The 5gφ level of BHe⁶⁺ at R = 6 bohr

An electron in ℝ³ has H = −½Δ − 5/r_A − 2/r_B in atomic units, with A and B fixed 6 apart. In ξ = (r_A+r_B)/6 and η = (r_B−r_A)/6, 5gφ has axial angular momentum m = 3, no node in ξ and one node in η. We enclose the 5gφ eigenvalue E.

Bounds are rounded outwards (lower ones down, upper ones up). Gaps and percentages come from the printed numbers, unless stated otherwise.

At R = 0 the level is the 5g state of charge 7, at −49/50. 4fφ and 5gφ never cross, so at large R they end at −25/32 (n = 4 on A) and −1/2 (n = 5 on A), 5gφ with parabolic numbers n₁ = 0, n₂ = 1.

With E = −(1/18)p², 2r_Ar_B(H−E) splits into
X = −∂(ξ²−1)∂ + 9/(ξ²−1) + p²(ξ²−1) − 42ξ on ξ > 1 and Y = −∂(1−η²)∂ + 9/(1−η²) + p²(1−η²) − 18η on |η| < 1.
Let α be X's lowest eigenvalue, and β Y's second. Both grow with p, and they cancel at the p of 5gφ. So any p and λ with α ≥ λ ≥ −β prove E ≥ −(1/18)p², and the reverse inequalities prove the reverse.

For a lower bound take p = 3.87 and λ = −30.5, and put ν = 42/2p = 700/129 and x = 7.74(ξ−1). Expand in Laguerre functions, f = x^(3/2) e^(−x/2) Σ cₖLₖ⁽³⁾(x), whose squared norms go as the binomials C(k+3,3). X is the diagonal 15.48(k+2) − ν(ν−1) − 42, plus D†D with D = x d/dx + x/2 − 571/129, minus 34.83/(x+15.48). D†D is a sum of squares that link neighbouring k. The last term is −9/4 plus more squares, since f²x/(x+15.48) is the minimum of (f−d)² + xd²/15.48 over a second series d with coefficients dₖ. Dropping the squares that reach k ≥ 3 can only lower X + 30.5. It leaves a diagonal tail ≥ 39.6 and this form, exact in the proof and rounded here:
−6.809c₀² + 34.68c₁² + 241.5c₂² + (2.926c₀ + 4c₁)² + 4(1.926c₁ + 5c₂)² + 2.25(c₀ − d₀)² + 9(c₁ − d₁)² + 22.5(c₂ − d₂)² + 0.5814(d₀ − d₁)² + 2.907(d₁ − d₂)².
Gaussian elimination, here and below on the exact form, gives the pivots 2.83 (d₀), 2.22 (c₀), 12.3 (d₁), 9.21 (c₁), 24.5 (d₂), 192 (c₂). Each negative one counts an eigenvalue under λ, and with no negative pivot, α ≥ −30.5.

On series Σ (2l+1)uₗPₗ⁽³⁾(η) of associated Legendre functions, Y − 30.5 has the form Σ C(l+3,6)[(2l+1)(l²+l−48.5)uₗ² + 18(l+4)(uₗ−uₗ₊₁)² + 14.9769(l+4)(l+5)(uₗ−uₗ₊₂)²/(2l+3)]. Dropping the squares that reach l ≥ 10 leaves a tail ≥ 61.5 and this symmetric 7×7 band matrix:
l | diagonal | to l+1 | to l+2 | pivot
3 | −36.31 | −126 | −93.19 | −36.3
4 | 24.71 | −1008 | −686.2 | 462
5 | 2842 | −4536 | −2903 | 2067
6 | 22470 | −15120 | −9226 | 6532
7 | 107649 | −41580 | −24421 | 23148
8 | 335167 | −99792 | – | 85881
9 | 852787 | – | – | 458879
With one negative pivot, β ≥ 30.5 and E ≥ −(1/18)(3.87)² ≥ −0.8321.

For an upper bound keep every square, but set the coefficients with k ≥ 3 or l ≥ 10 to zero, which can only raise α and β. At p = 3.85, λ = −30.5 and ν = 60/11, X + 30.5 gives
−7.248c₀² + 32.61c₁² + 235.5c₂² + (2.955c₀ + 4c₁)² + 4(1.955c₁ + 5c₂)² + 10(0.9545c₂)² + 2.25(c₀ − d₀)² + 9(c₁ − d₁)² + 22.5(c₂ − d₂)² + 0.5844(d₀ − d₁)² + 2.922(d₁ − d₂)² + 8.766d₂²,
which is about −5.4 at (d₀, c₀, d₁, c₁, d₂, c₂) = (8, 11, −1, −2, 0, 0), so α < −30.5. Y − 30.5 gives Σ C(l+3,6)[(2l+1)(l²+l−48.5)uₗ² + 18(l+4)(uₗ−uₗ₊₁)² + 14.8225(l+4)(l+5)(uₗ−uₗ₊₂)²/(2l+3)]:
l | diagonal | to l+1 | to l+2 | pivot
3 | −37.27 | −126 | −92.23 | −37.3
4 | 17.64 | −1008 | −679.1 | 444
5 | 2812 | −4536 | −2873 | 1947
6 | 22368 | −15120 | −9131 | 5211
7 | 107368 | −41580 | −24169 | −1829
8 | 391297 | −99792 | – | 4.10×10⁶
9 | 1.187×10⁶ | – | – | 1.27×10⁶
With 2 negative pivots, β < 30.5 and E < −0.8234.

Keeping N Laguerre and L Legendre terms, and tuning p, gives these bounds on E. The spreads are the distances between the two bounds on α, and on β, at the true p.
N | L | α spread | β spread | lower | upper | gap/(−E) | time
0 | 0 | – | – | −2.19 | none | – | 5 ms
2 | 3 | 0.5 | 10 | −1.04 | −0.79 | 30% | 7 ms
2 | 5 | 0.5 | 2 | −0.878 | −0.824 | 6.5% | 8 ms
3 | 7 | 0.003 | 0.02 | −0.82873 | −0.82830 | 0.052% | 7 ms
4 | 9 | 6×10⁻⁸ | 6×10⁻⁵ | −0.8283383 | −0.8283371 | 0.00014% | 8 ms
4 | 11 | 6×10⁻⁸ | 9×10⁻⁸ | −0.8283371487 | −0.8283371458 | 3.5×10⁻⁷% | 8 ms
The first row, with no squares, solves 8p + 21/p − 441/p² = 42.25. With long cuts but one whole group of squares omitted, the bound is −1.27 without 18(1−η) (53% too low), −1.22 without p²(1−η²) (47% too low), −0.937 without D†D (13% too low) and −0.840 without the differences of the dₖ (1.4% too low).

Uncertified, the eigenfunctions of X and Y for 5gφ have ⟨ξ⟩ = 1.731, ⟨ξ²⟩ = 3.115, ⟨η⟩ = 0.133 and ⟨η²⟩ = 0.213. So ⟨1/r_A⟩ = (1/3)(1.731 + 0.133)/(3.115 − 0.213) = 0.214, ⟨1/r_B⟩ = (1/3)(1.731 − 0.133)/(3.115 − 0.213) = 0.184. Their unrounded values give ⟨−½Δ⟩ = 0.609 and, by the virial theorem, dE/dR = 0.037.

Changing B's charge at R = 6, cuts that reach a gap of 0.01% before rounding give:
Z_B | p | N | L | E
0 | 3.0 | 3 | 9 | [−0.50002, −0.49999]
0.5 | 3.2 | 3 | 9 | [−0.57569, −0.57565]
1 | 3.4 | 4 | 8 | [−0.65534, −0.65530]
1.5 | 3.6 | 4 | 8 | [−0.73935, −0.73931]
2 | 3.9 | 4 | 8 | [−0.82836, −0.82833]
2.5 | 4.1 | 4 | 8 | [−0.92333, −0.92330]
3 | 4.3 | 3 | 8 | [−1.0256, −1.0254]